A lower bound from overlapping impurity models for a C₁₉H₁₅ radical with three hexagons in the Hubbard model

The molecule is C₁₉H₁₅, with the SMILES [CH](c1ccccc1)c1ccc(-c2ccccc2)cc1. Its 19 carbons, numbered in that order, have one π orbital each, and the 21 bonds are 1–2–…–7, 8–9–…–17, 18–19, 1–8, 2–7, 8–19, 11–18 and 12–17. The Hamiltonian is H = −t Σ hᵢⱼ + U Σ nᵢ↑nᵢ↓, where hᵢⱼ = Σσ (c†ᵢσ cⱼσ + h.c.) hops along a bond. Here t = 1 and U = 1, so energies are in units of t.

We bound E₀, the lowest energy of this finite lattice model with 19 π electrons, by writing H as small impurity models plus free electrons.

Bounds are rounded outwards (lower ones down, upper ones up). Gaps and their percentages come from the printed numbers.

The Hückel levels are ±2.325, ±2.156, ±1.927, ±1.512, ±1.163, ±1 (three times), ±0.772 and 0, so 19 free electrons leave an open shell, with one in the orbital at 0. The best determinant found gives −21.018 and a matrix-product state of bond dimension 320 gives E₀ ≤ −21.316. The difference, 0.298, serves as the correlation energy.

Let P be the spin-summed density matrix of free electrons at a temperature τ. For τ = 0.3, the best of seven tried for single atoms, the chemical potential is 0.00 and the occupations, each rounded from its full value, are over 1.99 (×3), 1.99, 1.96, 1.93 (×3), 1.86, 1.00, 0.14, 0.07 (×3), 0.04, 0.01 and under 0.01 (×3). In P, atom i is tied to just one other orbital, its bath fᵢ ∝ Σ Pᵢⱼcⱼ over j ≠ i. Since n↑n↓ = 0.5(n − 1)² + 0.5(n − 1), we take from H, for each atom, the two-orbital piece 0.5(nᵢ − 1)² − vΣσ(c†ᵢσfᵢσ + h.c.), with fᵢ normalized. What remains has no interaction, and the lowest energies of all the parts add up to a lower bound, although the fᵢ overlap. A piece's lowest energy is 0.25 − √(0.0625 + 4v²). Below, fᵢ is row i of 100P, rounded and without its smallest entries, for the first of the equivalent atoms; v is tuned; and the slack is the piece's mean in the symmetry-averaged trial state less its bound.

atoms | fᵢ ∝ | v | energy ≥ | slack
1 | 54c₈ + 53c₂ − 10c₁₀ − 10c₁₈ − 8c₄ − 8c₆ + 5c₁₂ | 0.23 | −0.2736 | 0.105
2 | 55c₃ + 55c₇ + 53c₁ − 23c₅ − 10c₉ − 10c₁₉ + 5c₁₁ | 0.7 | −1.1722 | 0.014
3, 7 | 67c₄ + 55c₂ − 27c₆ − 10c₈ + 3c₁₀ + 3c₁₈ | 0.36 | −0.5122 | 0.048
4, 6 | 67c₃ + 63c₅ − 27c₇ − 8c₁ | 0.65 | −1.0739 | 0.010
5 | 63c₄ + 63c₆ − 23c₂ + 6c₈ | 0.32 | −0.4371 | 0.048
8 | 54c₁ + 54c₉ + 54c₁₉ − 20c₁₁ − 10c₃ − 10c₇ + 6c₅ + 6c₁₃ + 6c₁₇ − 4c₁₅ | 0.51 | −0.8002 | 0.017
9, 19 | 68c₁₀ + 54c₈ − 25c₁₈ − 10c₂ − 7c₁₂ | 0.36 | −0.5122 | 0.049
10, 18 | 68c₉ + 56c₁₁ − 25c₁₉ − 11c₁₃ − 11c₁₇ − 10c₁ + 7c₁₅ + 3c₃ + 3c₇ | 0.59 | −0.9562 | 0.011
11 | 56c₁₀ + 56c₁₈ + 42c₁₂ − 20c₈ − 6c₁₄ − 6c₁₆ + 5c₂ | 0.26 | −0.3270 | 0.056
12 | 58c₁₃ + 58c₁₇ + 42c₁₁ − 25c₁₅ − 7c₉ − 7c₁₉ + 5c₁ | 0.44 | −0.6649 | 0.020
13, 17 | 66c₁₄ + 58c₁₂ − 27c₁₆ − 11c₁₀ − 11c₁₈ + 6c₈ | 0.36 | −0.5122 | 0.026
14, 16 | 66c₁₃ + 63c₁₅ − 27c₁₇ − 6c₁₁ | 0.66 | −1.0935 | 0.010
15 | 63c₁₄ + 63c₁₆ − 25c₁₂ + 7c₁₀ + 7c₁₈ − 4c₈ | 0.27 | −0.3451 | 0.034

The 19 pieces add up to at least −13.3405. H's one-body matrix less theirs has eigenvalues e = ±1.424, ±1.177, ±0.910, ±0.577, ±0.214, ±0.048, ±0.005, ±0.002, ±0.001 and 0, and the remainder is Σ e(n − 1) over those orbitals. With 19 electrons Σ e(n − 1) is at least −8.716, so E₀ ≥ −8.716 − 13.3405 = −22.0565. The 19 pieces' slacks add up to 0.602, which is 81% of the 0.7405 between this and the upper bound.

With P unrounded, τ sets how far the baths reach. A piece can also be a bond with its baths (orthogonalized to it and each other), any one-body terms and tuned shares of U. Each bound is found and verified in about 0.2 s for atoms and 0.9 s for bonds, and gaps are shares of the correlation energy.

τ | neighbours' share of Σ Pᵢⱼ², i ≠ j | E₀ ≥ from 19 atoms | gap | E₀ ≥ from 21 bonds | gap
0.1 | 89% | −22.018 | 236% | −21.666 | 117%
0.2 | 89% | −22.008 | 232% | −21.659 | 115%
0.3 | 91% | −22.000 | 230% | −21.648 | 111%
0.5 | 95% | −22.092 | 260% | −21.658 | 115%
0.7 | 97% | −22.285 | 325% | −21.699 | 129%
1 | 99% | −22.499 | 397% | −21.758 | 148%
2 | 99.9% | −22.748 | 481% | −21.835 | 174%

Without baths, the bounds and gaps are −25.710 (1474%) for atoms, −24.546 (1084%) for bonds, −23.023 (573%) for triples and −22.039 (243%) for connected sets of four. At best, −21.648 ≤ E₀ ≤ −21.316. At other U, the best of those temperatures give:

U | best determinant | E₀ ≤ | τ | E₀ ≥ from atoms | gap | τ | E₀ ≥ from bonds | gap
0.5 | −23.360 | −23.435 | 0.2 | −23.768 | 444% | 0.2 | −23.596 | 215%
2 | −16.379 | −17.553 | 0.5 | −19.039 | 127% | 0.7 | −18.167 | 52%
4 | −9.750 | −11.996 | 1 | −14.728 | 122% | 1 | −12.929 | 42%
8 | −5.147 | −6.741 | 2 | −9.499 | 173% | 2 | −7.568 | 52%